An electron in a nanocrystal of cubic symmetry with 32 facets

In nm, the crystal is cut out by x + y + z ≤ 6 and 2x + y ≤ 8, with their images under every permutation and sign change of x, y and z. Bound the lowest eigenvalue λ of the continuum −∇² with hard walls, and the confinement energy 38.1λ/m meV for an effective mass of m = 0.1 electron masses.

Bounds are rounded outwards (lower ones down, upper ones up). Gaps, percentages and energies in meV come from the printed bounds.

facet | copies | corners | area | distance from (0, 0, 0) | copies×area/distance
x + y + z = 6 | 8 | (10/3, 4/3, 4/3), (8/3, 8/3, 2/3), (4/3, 10/3, 4/3), (2/3, 8/3, 8/3), (4/3, 4/3, 10/3), (8/3, 2/3, 8/3) | 4√3 | 2√3 | 16
2x + y = 8 | 24 | (10/3, 4/3, −4/3), (8/3, 8/3, −2/3), (8/3, 8/3, 2/3), (10/3, 4/3, 4/3), (4, 0, 0) | 20√5/9 | 8√5/5 | 100/3

The volume is 64 + 1280/9 = 1856/9, and a ball of that volume has a lower level (Faber–Krahn), so λ ≥ 0.7347. A trial state that is constant on scaled copies of the surface gives λ ≤ π²Σ(area/distance)/(3×volume) ≈ π²×49.333/(3×206.22), at most 0.7871.

The section at height z or −z has the area S = 128/3 − 2z² for 0 ≤ z ≤ 2/3, 40 + 8z − 8z² for 2/3 ≤ z ≤ 4/3, 56 − 16z + z² for 4/3 ≤ z ≤ 8/3, 56 − 8z − 2z² for 8/3 ≤ z ≤ 10/3 and 256 − 128z + 16z² for 10/3 ≤ z ≤ 4. By Faber–Krahn in the plane it costs at least V = (2.4048255…)²π/S, so the lowest level of −f″ + Vf is a lower bound. With each slab's least V, integrate −f″ + Vf = 0.67f downwards from f(4) = 0:

down to z | largest S | V ≥ | −f′/f
3.75 | 1.000 | 18.1 | 5.36
3.5 | 4.000 | 4.54 | 2.79
3.25 | 8.875 | 2.04 | 1.86
3 | 14.00 | 1.29 | 1.38
2.75 | 18.88 | 0.962 | 1.08
2.5 | 22.25 | 0.816 | 0.881
2.25 | 25.06 | 0.724 | 0.733
2 | 28.00 | 0.648 | 0.615
1.75 | 31.06 | 0.584 | 0.514
1.5 | 34.25 | 0.530 | 0.424
1.25 | 37.50 | 0.484 | 0.341
1 | 40.00 | 0.454 | 0.264
0.75 | 41.50 | 0.437 | 0.193
0.5 | 42.17 | 0.430 | 0.127
0.25 | 42.54 | 0.427 | 0.063
0 | 42.67 | 0.425 | 0.0019

With no node and f still growing at the middle, λ ≥ 0.67. Among states even under x → −x, y → −y and z → −z, Liu's Crouzeix–Raviart bound (12132 faces) puts the first two levels above 0.710 and 2.13. Given the second, Lehmann–Goerisch turns each Ritz upper bound into a lower one, here with polynomials on 120 tetrahedra:

degree | functions | lower | upper | gap/upper | time
2 | 154 | 0.737 | 0.753 | 2.1% | 30 ms
3 | 522 | 0.74229 | 0.74327 | 0.13% | 80 ms
4 | 1244 | 0.74259 | 0.74284 | 0.034% | 0.2 s
6 | 4230 | 0.742684 | 0.742725 | 0.0055% | 1.1 s

With 0.742684 ≤ λ ≤ 0.742725, the energy is 282.962 to 282.979 meV, of which Faber–Krahn proves 99% and the slices 90%. The lowest level that is odd under x → −x lies in [1.51800, 1.51869], by the same method, so it is 295.37 to 295.66 meV higher.